Sums of squares for the gap of a 6-state chain with a matrix-product ground state

On an infinite chain with the states |0⟩, |1⟩, |2⟩, |3⟩, |4⟩, |5⟩, Ω has amplitudes ⋯A(s₁)A(s₂)⋯, where
A(0) = [[0,0,0], [0,1,0], [0,0,0]]
A(1) = [[1,0,0], [0,1,0], [0,0,−1]]
A(2) = [[0,0,0], [0,0,0], [0,1,0]]
A(3) = [[0,1,0], [0,0,1], [0,0,0]]
A(4) = [[0,1,0], [0,0,−1], [0,0,0]]
A(5) = [[0,0,0], [1,0,0], [0,1,0]]
In H = Σhᵢ, each h = P₁ + 2P₂ + 3P₃ + 3P₄ + P₅ + 3P₆ + P₇ + 3P₈ acts on 2 adjacent sites. The P's project on the spans of these orthogonal vectors (squared norms in brackets):
P₁: φ₁ = |02⟩ (1)
P₂: φ₂ = |22⟩ (1)
P₃: φ₃ = |52⟩ (1)
P₄: φ₄ = |00⟩ − |01⟩ (2); φ₅ = |10⟩ − |32⟩ (2); φ₆ = |23⟩ + |24⟩ (2); φ₇ = |00⟩ + |01⟩ − |10⟩ − |32⟩ (4); φ₈ = |11⟩ − |35⟩ − |42⟩ − |53⟩ (4); φ₉ = |35⟩ − |45⟩ − |53⟩ − |54⟩ (4); φ₁₀ = |00⟩ + |01⟩ + |10⟩ + |11⟩ + |32⟩ − |35⟩ + 3|42⟩ − |53⟩ (16); φ₁₁ = |00⟩ + |01⟩ + |10⟩ − 3|11⟩ + 4|23⟩ − 4|24⟩ + |32⟩ + |35⟩ − |42⟩ + 2|45⟩ − 3|53⟩ + 2|54⟩ (64); φ₁₂ = 17|00⟩ + 17|01⟩ + 17|10⟩ − 19|11⟩ − 12|23⟩ + 12|24⟩ + 17|32⟩ − 7|35⟩ − 17|42⟩ + 26|45⟩ + 5|53⟩ − 38|54⟩ (4288)
P₅: φ₁₃ = |03⟩ + |04⟩ (2); φ₁₄ = |13⟩ − |41⟩ (2); φ₁₅ = |14⟩ − |31⟩ (2); φ₁₆ = |30⟩ − |40⟩ (2); φ₁₇ = |03⟩ − |04⟩ − |13⟩ + |30⟩ + |40⟩ − |41⟩ (6); φ₁₈ = |03⟩ − |04⟩ + |14⟩ − |30⟩ + |31⟩ − |40⟩ (6)
P₆: φ₁₉ = |12⟩ + |20⟩ (2); φ₂₀ = |21⟩ − |50⟩ (2); φ₂₁ = |12⟩ − |15⟩ − |20⟩ + |51⟩ (4); φ₂₂ = 2|05⟩ − |15⟩ − |51⟩ (6); φ₂₃ = |12⟩ + |15⟩ − |20⟩ + 2|21⟩ + 2|50⟩ − |51⟩ (12)
P₇: φ₂₄ = |25⟩ − |55⟩ (2)
P₈: φ₂₅ = |33⟩ + |34⟩ (2); φ₂₆ = |43⟩ + |44⟩ (2); φ₂₇ = |33⟩ − |34⟩ − |43⟩ + |44⟩ (4)
Bound the bulk gap Δ.

All bounds are rounded outwards (lower ones down, upper ones up). The percentage width comes from the printed bounds, as does the percentage after “at least”, which is rounded down.

The entries of A(s₁)A(s₂) give the 2-site states that occur in Ω:
(1,1): |11⟩ + |35⟩ + |45⟩
(1,2): |13⟩ + |14⟩ + |30⟩ + |31⟩ + |40⟩ + |41⟩
(1,3): |33⟩ − |34⟩ + |43⟩ − |44⟩
(2,1): |05⟩ + |15⟩ + |51⟩
(2,2): |00⟩ + |01⟩ + |10⟩ + |11⟩ + |32⟩ + |35⟩ − |42⟩ − |45⟩ + |53⟩ + |54⟩
(2,3): |03⟩ − |04⟩ + |13⟩ − |14⟩ − |31⟩ + |41⟩
(3,1): |25⟩ + |55⟩
(3,2): −|12⟩ − |15⟩ + |20⟩ + |21⟩ + |50⟩ + |51⟩
(3,3): |11⟩ + |23⟩ − |24⟩ + |53⟩ − |54⟩
They span 9 of 36 dimensions. Products of length 2 span all 3×3 matrices and 3 sites have exactly 9 zero-energy states. So on any longer stretch those differ only by their end indices, and Ω is the infinite chain's only one.

The transfer map E(X) = ΣA(s)XA(s)ᵀ is [[1,2,0], [1,2,2], [0,2,1]] on X₁₁,X₂₂,X₃₃, [[1,0], [1,−1]] on X₁₂,X₂₃ (likewise transposed) and −1 on X₁₃ (likewise transposed). From (x + 1)⁵(x − 1)³(x − 4) = 0 its top eigenvalue is λ = 4, with left eigenvector L = diag(1, 3, 2) and right R = diag(2, 3, 2). The next in modulus is 1, so the correlation length is 0.721.

Upper bound. Superpose, with phases zˣ = e^(ikx), the states in which site x has B in place of A, where B(0) = 0, B(1) = 3e₁₂ − e₂₃, B(2) = e₂₂, B(3) = 0, B(4) = 0, B(5) = e₁₁ + 4e₂₂ in matrix units eᵢⱼ. A term of H feels only the copies with B under it, and each φ with N ≠ 0 contributes:
φ | N = ⟨φ|BA + zAB⟩ | weight × tr(N†LNR)/‖φ‖²
φ₁ | ze₂₂ | 9
φ₂ | ze₃₂ | 12
φ₃ | ze₃₂ | 18
φ₄ | ze₂₃ | 9
φ₅ | (3−z)e₁₂ | 45 − 27 cos k
φ₇ | (−3−z)e₁₂ − ze₂₃ | 27 + (27/2) cos k
φ₈ | (2−2z)e₁₂ + (−3−z)e₂₃ | 63 + 9 cos k
φ₉ | −2e₁₂ | 9
φ₁₀ | (5+3z)e₁₂ + (−3−2z)e₂₃ | 135/4 + (243/8) cos k
φ₁₁ | (−7+3z)e₁₂ + (−15+2z)e₂₃ | 1161/16 − (729/32) cos k
φ₁₂ | (−39+19z)e₁₂ + (129+2z)e₂₃ | 73.82 − (2025/2144) cos k
φ₁₄ | (3+z)e₁₃ | 10 + 6 cos k
φ₁₅ | (−3+z)e₁₃ | 10 − 6 cos k
φ₁₇ | (−3+z)e₁₃ | 10/3 − 2 cos k
φ₁₈ | (−3−z)e₁₃ | 10/3 + 2 cos k
φ₁₉ | ze₂₂ | 27/2
φ₂₀ | −3e₂₂ − ze₃₃ | 255/2
φ₂₁ | (−2−z)e₁₁ + 3e₂₂ − ze₃₃ | 285/4 + 6 cos k
φ₂₂ | (−4−z)e₁₁ + (−3+z)e₂₂ + ze₃₃ | 64 − 19 cos k
φ₂₃ | (2+z)e₁₁ + (3+2z)e₂₂ − ze₃₃ | 131/4 + 29 cos k
φ₂₄ | (−3−z)e₂₁ | 30 + 18 cos k
The sum 737.8 + (2422/67) cos k, over λ²tr(LR) = 240, is the energy per site: 3.225 at k = 0. Copies 0,1,2,3 sites apart overlap by 47/15, 19/40, 61/320, 19/640, and the Fourier sum of all overlaps is the squared norm per site, 683/150. So Δ ≤ 0.709. The single mode Σₓe^(ikx)(Oₓ − ⟨O⟩)Ω with O = |5⟩⟨4| and k = π gives 1.22. Optimizing B on 1, 2 sites (45, 270 parameters, 0.3 s) gives Δ ≤ 0.690, 0.627 at k = π.

Lower bounds. Let εₘ be the least nonzero level of m consecutive terms with open ends. Terms more than 1 apart commute, so their products are ≥ 0, and ‖h‖ ≤ 3. Squaring the block and adding its translates, as Knabe did, then gives Δ ≥ (mεₘ − 3)/(m − 1), which no length below makes positive. More flexibly, a semidefinite program makes Σᵢⱼhᵢhⱼ/(m − |i − j|) − γΣhᵢ/m + Y⊗1 − 1⊗Y ≥ 0 on the block, where Y acts on the excited states of m − 1 terms, within each class of strings that they connect. Over all translates Y cancels and only distant products are missing, so H² ≥ γH and Δ ≥ γ.
m | largest matrix | εₘ ≥ | unknowns in Y | γ | seconds
2 | 56 | 0.3997 | 91 | fails (≈ −0.013) | 0.2
3 | 304 | 0.4528 | 4174 | 0.588 | 28

What mattered at m = 3. Each version of that inequality is limited by a worst block state (uncertified), whose products at distance 0, 1, … add up to about the best γ, in units of its energy. With Y = 0 it has 7, 42, 51% of its energy on successive terms, whereas Y forces equal shares.
version | % of its energy in the leading parts of h | products by distance | γ
Y = 0 | P₆: 41, P₇: 33, P₄: 12, P₃: 7, the rest: 7 | 2.197, −2.558, 0.054 | none
no products beyond distance 1 | P₆: 30, P₄: 29, P₃: 12, P₁: 10, the rest: 19 | 2.510, −2.268 | 0.241
full | P₄: 32, P₆: 31, P₃: 10, P₁: 9, the rest: 18 | 2.554, −2.134, 0.169 | 0.588
The best trial state puts 11, 11, 11, 32, 4, 29, 2, <1% of its energy in P₁, P₂, P₃, P₄, P₅, P₆, P₇, P₈.

So 0.588 ≤ Δ ≤ 0.627, a width of 6.2% of the upper bound. The level ε₃ ≤ 0.4529, with 2, 36, 62% of its energy on successive terms, lies at least 22% below Δ: the ends put it inside the bulk gap. A ring of 5 sites has gap 0.644 (uncertified), but these bounds are for the infinite chain.